Glauber dynamics of the Ising ferromagnet in a field on the stack of honeycomb layers

Every site of the stack of honeycomb layers (each site has 3 in-plane bonds and 2 interlayer bonds) has a spin + or −. A configuration's weight has a factor 4/3 per bond with equal spins and 2 per +. At rate 1 each site is redrawn given the rest. Bound the generator's least nonzero decay rate Δ, for all large periodic systems whose sides are multiples of 6 cells.

All bounds and ranges are rounded outwards (lower limits down, upper ones up). The percentage width comes from the printed bounds.

Dobrushin's bound. A one-site difference between two coupled copies heals at rate 1. It spreads to a neighbour no faster than its influence, the total variation by which it changes that neighbour's law. So Δ ≥ 1 − Σ influence. Throughout, outside neighbours are treated as independent, even if shared or adjacent, which only adds cases. A site's law, as one neighbour (the partner) changes, with one row for each value of its odds:
other neighbours | odds +:− without the partner | P(+) if the partner is +, − | influence (decimals rounded up)
in-plane bond:
in-plane ++, interlayer ++ | 512:81 | 2048/2291, 128/155 | 0.0682
in-plane ++, interlayer +− | 32:9 | 128/155, 8/11 | 168/1705
in-plane ++, interlayer −− | 2:1 | 8/11, 3/5 | 7/55
in-plane +−, interlayer −− | 9:8 | 3/5, 27/59 | 42/295
in-plane −−, interlayer −− | 81:128 | 27/59, 243/755 | 0.1358
interlayer bond:
in-plane +++, interlayer + | 512:81 | 2048/2291, 128/155 | 0.0682
in-plane +++, interlayer − | 32:9 | 128/155, 8/11 | 168/1705
in-plane ++−, interlayer − | 2:1 | 8/11, 3/5 | 7/55
in-plane +−−, interlayer − | 9:8 | 3/5, 27/59 | 42/295
in-plane −−−, interlayer − | 81:128 | 27/59, 243/755 | 0.1358
Here 1 − (3·42/295 + 2·42/295) gives Δ ≥ 17/59.

Pairs. Minus the generator is a sum H of projectors hₓ = 1 − (conditional average over site x), which commute unless adjacent, so H² ≥ H + Σ{h,h′} over bonds. Also {h,h′} ≥ −c(h + h′), with c the two sites' maximal correlation given the rest. The largest distinct values:
bond | their odds without each other | joint weights | c²
in-plane | 9:8, 9:8 | [[81,54], [54,64]] | 2268²/(135·118·135·118) = 1764/87025
interlayer | 9:8, 9:8 | [[81,54], [54,64]] | 2268²/(135·118·135·118) = 1764/87025
So the largest c on each bond equals the largest influence, and this gains nothing on Dobrushin.

The coefficient of h may depend on the other sites, which h leaves alone. An exact check shows {h,h′} + ah + a′h′ ≥ 0 with these a, listed by the site's odds without its partner, for partner +, −:
interlayer bond: 512:81 → 0.12, 0.01; 32:9 → 0.15, 0.03; 81:128 → 0.26, 0.12; 2:1 → 0.18, 0.05; 9:8 → 0.22, 0.08
in-plane bond: 512:81 → 0.12, 0.01; 32:9 → 0.15, 0.03; 81:128 → 0.26, 0.12; 2:1 → 0.18, 0.05; 9:8 → 0.22, 0.08
Over its bonds, a site's a add up, for example, to 2·0.03 + 3·0.18 = 0.6 amid in-plane +++, interlayer −−; 2·0.15 + 0.01 + 2·0.15 = 0.61 amid in-plane ++−, interlayer ++; 0.03 + 0.18 + 0.03 + 2·0.18 = 0.6 amid in-plane ++−, interlayer +−; 2·0.05 + 0.05 + 2·0.22 = 0.59 amid in-plane ++−, interlayer −−; 2·0.18 + 2·0.03 + 0.18 = 0.6 amid in-plane +−−, interlayer ++; 0.05 + 0.22 + 2·0.05 + 0.22 = 0.59 amid in-plane +−−, interlayer +−; 2·0.22 + 3·0.05 = 0.59 amid in-plane −−−, interlayer ++. The largest possible sum is 0.61, so Δ ≥ 0.39.

Clusters. A semidefinite program shares the products in H² among the bonds and the connected sets of k sites, so that each set's Σb{h,h′} + Σah is ≥ 0 for every boundary. Then Δ ≥ 1 − Σa, summed over the sets that contain a site.
k | shapes | boundary cases | Δ ≥ (each a constant) | Δ ≥ (each a depends on the neighbours) | unknowns in the latter | seconds
2 | 2 | 30 | 0.288 | 0.427 | 20 | 0.06
3 | 3 | 250 | 0.296 | 0.449 | 107 | 0.5
4 | 10 | 2301 | 0.306 | 0.473 | 383 | 29
Without the positive products of non-neighbours, k = 4 gives 0.440.

Upper bound. Δ ≤ ⟨H²⟩/⟨H⟩ for any test function. Take Σεₓuₓ, with u = 1, −1 on +, − and ε of one sign. With dₓ = hₓuₓ, the ratio is 1 + 2Σ_bonds Re(ε*ε′)⟨dd′⟩/Σ_sites |ε|²⟨d²⟩. Each average lies between its extremes over all boundary conditions of a surrounding patch:
patch | ⟨d²⟩ | ⟨dd′⟩ in-plane | ⟨dd′⟩ interlayer | Δ ≤
10 sites (0.03 s) | 0.51 to 0.817 | −0.106 to −0.042 | −0.103 to −0.042 | 0.743
14 sites (0.05 s) | 0.522 to 0.757 | −0.0942 to −0.0435 | −0.0921 to −0.0439 | 0.712
20 sites (0.8 s) | 0.535 to 0.699 | −0.0816 to −0.0453 | −0.0812 to −0.0455 | 0.676
Per cell, the last is 1 + (−6·0.0453 − 4·0.0455)/(2·0.699). So 0.473 ≤ Δ ≤ 0.676, a width of 30% of the upper bound.